Bound states of a network with eight attractive vertices and one lead

The wires are AB, AC, CD, CE, EF, FG, FH, GI, GK, HJ, IK of length 1. A half-infinite lead starts at A. A continuous ψ has the energy ∫ψ′² + Σαψ(vertex)², with α = −2 at C, D, E, G, H, I, J and K; α = 0 at A, B and F. Count the levels λ = −κ² below the continuum, and bound them.

Bounds on λ and κ are rounded outwards (lower ones down, upper ones up), and for the supersolution κ coth κℓ is rounded down and κ/sinh κℓ up. Percentages and factors come from the printed bounds, and are rounded up.

For given vertex values, named after the vertices, the least energy is approached with ψ linear on the wires and nearly constant on the leads:

2A² + B² + C² − D² + 3F² + G² − J² − 2AB − 2AC − 2CD − 2CE − 2EF − 2FG − 2FH − 2GI − 2GK − 2HJ − 2IK
= (B − A)² + (A − C)² − (D + C)² + (C − E)² − (E + F)² − (J + H)² + (H − F)² + 3(F − G/3)² + (2/3)(G − 3I/2 − 3K/2)² − (3/2)(I + 5K/3)² + (8/3)K².

With four negative squares, there are exactly four negative levels.

Cutting every wire at its midpoint lowers all levels, and forcing ψ = 0 at a vertex's neighbours raises the lowest. Either way, each attractive vertex is left at the centre of a star, whose κ solves one equation.

vertex | cut star | pinned star
C, G | κ[3 tanh(κ/2)] = 2, κ ≤ 1.223 | unbound: Σ1/ℓ = 3 ≥ 2
D, J | κ[tanh(κ/2)] = 2, κ ≤ 2.4 | κ[coth(κ)] = 2, κ ≥ 1.91
E, H, I, K | κ[2 tanh(κ/2)] = 2, κ ≤ 1.544 | unbound: Σ1/ℓ = 2 ≥ 2

So −5.76 ≤ λ₁ ≤ −3.64.

For given vertex values, the least energy plus κ²∫ψ² is a quadratic form. Its matrix Q has the diagonal α + κ×(leads) + Σκ coth κℓ and the off-diagonals −κ/sinh κℓ. At κ = 2.07, (κ coth κℓ, κ/sinh κℓ) is (2.136, 0.531) for ℓ = 1. Rounded down and applied to (1, 1, 1, 4, 1, 1, 1, 5, 1, 20, 1), Q gives

A: 6.342×1 − 0.531×(1 + 1) = 5.28
B: 2.136×1 − 0.531×1 = 1.605
C: 4.408×1 − 0.531×(1 + 4 + 1) = 1.222
D: 0.136×4 − 0.531×1 = 0.013
E: 2.272×1 − 0.531×(1 + 1) = 1.21
F: 6.408×1 − 0.531×(1 + 1 + 5) = 2.691
G: 4.408×1 − 0.531×(1 + 1 + 1) = 2.815
H: 2.272×5 − 0.531×(1 + 20) = 0.209
I: 2.272×1 − 0.531×(1 + 1) = 1.21
J: 0.136×20 − 0.531×5 = 0.065
K: 2.272×1 − 0.531×(1 + 1) = 1.21

Such a positive vector with no negative row (a supersolution) makes Q positive semidefinite, so λ₁ ≥ −4.2849. In general Q has one negative pivot for each level below −κ². Take the pivots from A to K.

At κ = 2.061 they are 6.32, 2.08, 4.34, 0.063, 2.12, 6.25, 4.34, 2.21, 2.19, 0.00025, 2.02, and at 2.06 the negative one is J's −0.00089, so −4.2478 ≤ λ₁ ≤ −4.2436.
At κ = 2.001 they are 6.15, 2.03, 4.18, 0.0028, 0.171, 4.45, 4.16, 2.08, 2.08, −0.070, 1.89, and at 2 the negative ones are E's −0.93 and J's −0.070, so −4.0041 ≤ λ₂ ≤ −4.0000.
At κ = 1.395 they are 4.55, 1.46, 2.60, −0.631, 1.02, 4.20, 2.60, 1.02, 0.945, −0.956, 0.00073, and at 1.394 the negative ones are D's −0.63, J's −0.96 and K's −0.0043, so −1.9461 ≤ λ₃ ≤ −1.9432.
At κ = 0.919 they are 3.45, 1.05, 1.53, −1.23, 0.238, 0.605, 0.544, −3.62, 0.255, −1.44, 0.0040, and at 0.918 the negative ones are D's −1.2, H's −4.3, J's −1.5 and K's −0.19, so −0.8446 ≤ λ₄ ≤ −0.8427.

Against those upper bounds, κ² of the deepest cut stars overstates the binding energies by at most 36%, 44%, 23% and a factor of 2.9, and the supersolution, with κ set just above the numerical ground state's, overstates the first by at most 0.98%.

With R the inverse of the zero-energy form's matrix, changing one α by −1/Rᵥᵥ makes that form singular, and a level passes through zero.

vertex | α | Rᵥᵥ | the count becomes
A | 0 | 11/8 | 5 for α < −8/11 ≈ −0.727
B | 0 | 19/8 | 5 for α < −8/19 ≈ −0.421
C | −2 | 3/8 | 5 for α < −14/3
D | −2 | −5/8 | 3 for α ≥ −2/5
E | −2 | −5/8 | 3 for α ≥ −2/5
F | 0 | 3/8 | 5 for α < −8/3
G | −2 | 3/8 | 5 for α < −14/3
H | −2 | 11/8 | 5 for α < −30/11 ≈ −2.73
I | −2 | 3/8 | 5 for α < −14/3
J | −2 | 3/8 | 5 for α < −14/3
K | −2 | 3/8 | 5 for α < −14/3